He⁺ in a magic-angle cone with a harmonic potential and a Robin wall: Temple and Lehmann bounds

In atomic units, H = −½∇² − 2/r + 2r² acts in the 3D continuum region r < 1.5, cos θ > 1/√3, with ∂ψ/∂r = −0.25ψ at r = 1.5 and ψ = 0 on the cone. Enclose E, the lowest level with the angular factor 3cos²θ − 1. Levels are counted within that sector.

Bounds, including intermediate ones, are rounded outwards (lower ones down, upper ones up). Gaps and percentages come from the printed numbers.

If E < ρ ≤ E₂, the second level, then (H − E)(H − ρ) ≥ 0. That gives Temple's E ≥ ⟨H⟩ − variance/(ρ − ⟨H⟩) whenever ⟨H⟩ < ρ. A polynomial with one node whose local energy Hψ/ψ is proved to exceed 11.36 shows that E₂ does too. Rounding down, take ρ = 11.3.

The angular factor is an eigenfunction of the angular Laplacian with eigenvalue −6. Put r = 1.5x and write the radial function as r² f(x). On 0 < x < 1,
  Hf = [−4x f″ − 24f′ − (24 − 81x³)f]/(18x).
The measure is x⁶ dx, and f needs f′(1) = −(19/8)f(1). The first three basis functions are
  f₁ = 27 − 19x,  Hf₁ = −(32/3)/x + 76/3 + (243/2)x² − (171/2)x³
  f₂ = 35x − 27x²,  Hf₂ = −(140/3)/x + 112/3 + 36x + (315/2)x³ − (243/2)x⁴
  f₃ = 43x² − 35x³,  Hf₃ = −1204/9 + (388/3)x + (140/3)x² + (387/2)x⁴ − (315/2)x⁵
i, j | ⟨fᵢ, fⱼ⟩ | ⟨fᵢ, Hfⱼ⟩ | ⟨Hfᵢ, Hfⱼ⟩
1, 1 | 4033/252 | 3794/55 | 70660543/216216
1, 2 | 5233/360 | 5707/88 | 723814843/2162160
2, 2 | 1325/99 | 180273/2860 | 28289353/77220
1, 3 | 729/55 | 940777/15444 | 183383647/540540
2, 3 | 543/44 | 9391237/154440 | 482326753/1235520
3, 3 | 9857/858 | 6953449/115830 | ≈434.809955

Alone, f₁ has ⟨H⟩ = 956088/221815 ≈ 4.310 and variance 1.842. Subtracting 1.842/6.99 ≈ 0.264 gives E ≥ 4.046.
The 2×2 secular equation ε² − 16.0954ε + 49.1300 ≈ 0 has roots 4.0936 and 12.002 (rounded up), so E ≤ 4.0936. Lehmann's vector, which maximizes the Temple bound, is near
  f = 7f₁ − 4f₂ = 189 − 273x + 108x²,
  Hf = 112/x + 28 − 144x + (1701/2)x² − (2457/2)x³ + 486x⁴,
with ⟨H⟩ ≈ 4.10660 and variance 0.1080. Subtracting 0.1080/7.193 ≈ 0.01501 gives E ≥ 4.0915.
The 3×3 secular equation ε³ − 41.4067ε² + 448.078ε − 1208.84 ≈ 0 has roots 4.0928, 11.397 and 25.918 (rounded up), so E ≤ 4.0928. Lehmann's vector is near
  f = 8f₁ − 3f₂ − f₃ = 216 − 257x + 38x² + 35x³,
  Hf = (164/3)/x + 2020/9 − (712/3)x + (2776/3)x² − (2313/2)x³ + 171x⁴ + (315/2)x⁵,
with ⟨H⟩ ≈ 4.11768 and variance 0.18666. Subtracting 0.18666/7.1823 ≈ 0.02599 gives E ≥ 4.0916.

More polynomials close the gap, which is given relative to Δ = E₂ − E ≈ 7.27:
functions | Ritz upper | Temple with Ritz's vector | Lehmann lower | gap/Δ | seconds
1 | 4.32 | 4.04 | 4.04 | 0.039 | 0.001
2 | 4.0936 | 4.0879 | 4.0916 | 2.8e-4 | 0.002
3 | 4.0928 | 4.0907 | 4.0917 | 1.5e-4 | 0.003
4 | 4.092392 | 4.092200 | 4.092309 | 1.1e-5 | 0.005
6 | 4.09237479 | 4.09237402 | 4.09237419 | 8.3e-8 | 0.007

At ρ = 11.3, raising the lower bound from 4.0917 to 4.09237419 closes 61% of the 3-function gap.

The sector's lowest level of H + g/r is concave in g, with slope ⟨1/r⟩. Local-energy bounds put it above 4.18295 at g = 0.1, above 4.00162 at g = −0.1 and below 4.09238 at g = 0. The two chords give 0.9057 ≤ ⟨1/r⟩ ≤ 0.9076.